Weighted clusters for the SU(4) Heisenberg model on the J₁–J₂ square lattice, J = (1, 0.2)

SU(4) spins, each with four colours, sit on the infinite J₁–J₂ square lattice. Its 2D cell has one site (A), and A(1,0) is A shifted by (1,0) cells. Each cell's four bonds form two symmetry classes:
class 1, J₁ = 1: A–A(1,0), A–A(0,1) (first neighbours, making a connected net)
class 2, J₂ = 0.2: A–A(1,1), A–A(1,−1) (second neighbours, making separate nets)
H = Σ J Pᵢⱼ counts each bond once. Pᵢⱼ swaps two sites' colours. Bound the ground-state energy per site, e.

Bounds are rounded outwards (lower ones down, upper ones up), and a tiny safety margin can shift even round values. Unless stated otherwise, gaps and percentages come from the printed numbers.

Let p₁, p₂ be the means of ⟨P⟩ over each class. Then e = 2p₁ + 0.4 p₂. The contents of Young diagrams with at most four rows show 4p₁ ≥ −3 on a four-arm star (A, A(1,0), A(−1,0), A(0,1), A(0,−1)) and 4p₁ + 4p₂ ≥ −3 on an eight-arm star. Multiplying by 0.4 and 0.1 and summing gives e ≥ −1.5000.

Any state bounds e from above. These repeat a unit along the given cell vectors, perhaps with commuting or disjoint gates on top, so that interval arithmetic can evaluate them on the infinite lattice.
optimized unit | repeated by | e ≤
four unentangled spins | (2,0) (0,2) | 10⁻⁶
one 8-site cluster | (3,−2) (1,2) | −0.8179
one 8-site cluster joined by four 2-site gates | (2,2) (2,−2) | −0.8179

For Anderson's cluster bound, spread one cell's total couplings, 2 for p₁ and 0.4 for p₂, over the matching terms in a cluster, to make an operator W. Averaged over its symmetry copies, ⟨W⟩ = e in the ground state, so e ≥ λ for its lowest eigenvalue λ. The weights can be tuned, and other terms added with weights that cancel over equivalent places, since neither changes that average. These are five of 38 clusters tried with tuned weights, each the best trade-off of bound and simplicity in its size range, except IV, picked as a weaker contrast:
I, A with four of its eight neighbours: A, A(1,0), A(−1,0), A(0,1), A(0,−1)
II, A with six of its eight neighbours: A, A(−1,0), A(1,0), A(0,1), A(0,−1), A(−1,1), A(−1,−1)
III, a tetrahedron with four of its twelve neighbours: A, A(1,0), A(0,−1), A(1,−1), A(−1,−1), A(0,−2), A(−1,0), A(1,−2)
IV, a tetrahedron with four of its twelve neighbours: A, A(1,0), A(0,−1), A(1,−1), A(−1,1), A(2,1), A(−1,−2), A(2,−2)
V, a tetrahedron with six of its twelve neighbours: A, A(1,0), A(0,−1), A(1,−1), A(−1,−1), A(0,−2), A(−1,0), A(1,−2), A(0,1), A(2,−1)

The table has certified lower bounds on e, with the number of free weights in brackets. The gap is from a row's best bound to the best trial state's energy, relative to 1.4179, that state's depth below the infinite-temperature energy 0.6.
cluster | sites | bonds by class | equal weights | tuned weights | added pair terms | added three-site terms | gap | seconds
I | 5 | 4+4 | −1.7001 | none free | none free | none free | 62% | <0.1
II | 7 | 8+6 | −1.5233 | −1.3271 (6) | −1.3222 (9) | −1.2707 (23) | 32% | 0.8
III | 8 | 10+7 | −1.5383 | −1.2513 (8) | −1.2475 (11) | −1.2164 (32) | 28% | 2
IV | 8 | 4+6 | −2.0838 | −1.8278 (1) | none free | none free | 71% | 0.5
V | 10 | 12+11 | −1.3822 | −1.1902 (11) | −1.1805 (18) | not run | 26% | 9
On V, tuned weights close 34% of the gap from −1.3822 and added pair terms 1.7%. The 7 sites of II beat the 8 of IV by 0.5571.

Number the sites of V from 1 to 10. Each row's terms share its weight evenly.
for | terms | equal weight | mean in a ground state of that W | tuned weight
p₁ | 1–2, 2–4 | 1/3 | −0.577 | 0.146
p₁ | 1–3, 3–4 | 1/3 | −0.257 | 0.735
p₁ | 1–7, 4–8 | 1/3 | −0.806 | 0.192
p₁ | 1–9, 4–10 | 1/3 | −0.810 | 0.324
p₁ | 3–5, 3–6 | 1/3 | −0.719 | 0.573
p₁ | 5–7, 6–8 | 1/3 | −0.696 | 0.03
p₂ | 1–4 | 2/55 | 0.255 | 0.075
p₂ | 1–5, 4–6 | 4/55 | −0.184 | 0.002
p₂ | 2–3 | 2/55 | 0.297 | 0.143
p₂ | 2–9, 2–10 | 4/55 | −0.609 | −0.01
p₂ | 3–7, 3–8 | 4/55 | −0.181 | 0.236
p₂ | 5–6 | 2/55 | −0.274 | −0.016
p₂ | 7–9, 8–10 | 4/55 | −0.456 | −0.03
Equal weights let p₁ be −0.810 on 1–9 but −0.257 on the equivalent 1–3. Tuning gives these two terms the weights 0.16 and 0.37, and both means become −0.569 in a mixture of the tuned W's lowest states. For the Young diagrams [4,2,2,2], [3,3,2,2], [4,3,2,1], [3,3,3,1], [5,2,2,1], W's lowest levels are −1.1902, −1.1901, −1.1901, −1.1878, −1.1816, and no other sector goes below the least of them. With these rounded weights, interval Cholesky factorization proves W ≥ −1.1903, so e ≥ −1.1903. The table's −1.1902 comes from a separate certificate, with the weights tuned to seven decimals.

That optimum still tells apart operators that the lattice makes equivalent. Added terms equalize the sets (a) and (b) in turn, each the best of up to four tried, using six of the seven further free weights.
set | added terms | mean just before its turn | weight
(a) | P on 1–8, 4–7 | 0.542 | 0.0252
(a) | P on 1–10, 4–9 | 0.216 | −0.0232
(a) | P on 2–5, 2–6 | 0.538 | 0.0127
(a) | P on 5–8, 6–7 | 0.346 | −0.0063
(a) | P on 5–9, 6–10 | 0.168 | −0.0084
(b) | P on 1–6, 4–5 | 0.317 | −0.0174
(b) | P on 2–7, 2–8 | 0.302 | −0.0066
(b) | P on 3–9, 3–10 | 0.346 | 0.024
The 13 earlier weights are now 0.2036, 0.6892, 0.2175, 0.2902, 0.5786, 0.0209, 0.0834, 0.0259, 0.1183, −0.0184, 0.2374, −0.022, −0.0246. With this rounding, W ≥ −1.1807, so e ≥ −1.1807, a gain of 0.0096. With unrounded weights, the two steps bring 96% and 4% of the gain. The table's −1.1805 comes from a separate certificate, with all 18 free weights tuned to seven decimals.

The best lower bound is the table's entry for V with added pair terms, whose certificate isn't printed. So −1.1805 ≤ e ≤ −0.8179, which is 0.8179 to 1.1805 below the unentangled state's 0.
uncertified mean | optimum of cluster V | best trial state | difference × coefficient in e
p₁ | −0.5606 | −0.4009 | 0.3194
p₂ | −0.1482 | −0.0406 | 0.0430
The last column adds up to 0.3624, which differs from cluster V's gap of 0.3626 owing to rounding.

Retuning cluster III, without added terms, at other values of J₂ gives these bounds, beside its uncertified means:
J₂ | e ≥ | p₁ | p₂
−0.4 | −1.3611 | −0.51 | 0.42
−0.2 | −1.2604 | −0.60 | 0.14
0 | −1.2318 | −0.62 | 0.004
0.4 | −1.3052 | −0.58 | −0.19
0.6 | −1.4052 | −0.53 | −0.30
1 | −1.7329 | −0.38 | −0.48
Used as a trial state at another J₂, the original ground state has energy e + (2p₂)(J₂ − 0.2), which can't be below that row's bound. Since e ≤ −0.8179, J₂ = 1 gives p₂ ≥ (−1.7329 + 0.8179)/1.6 ≥ −0.572 and J₂ = −0.4 gives p₂ ≤ (−1.3611 + 0.8179)/(−1.2) ≤ 0.453.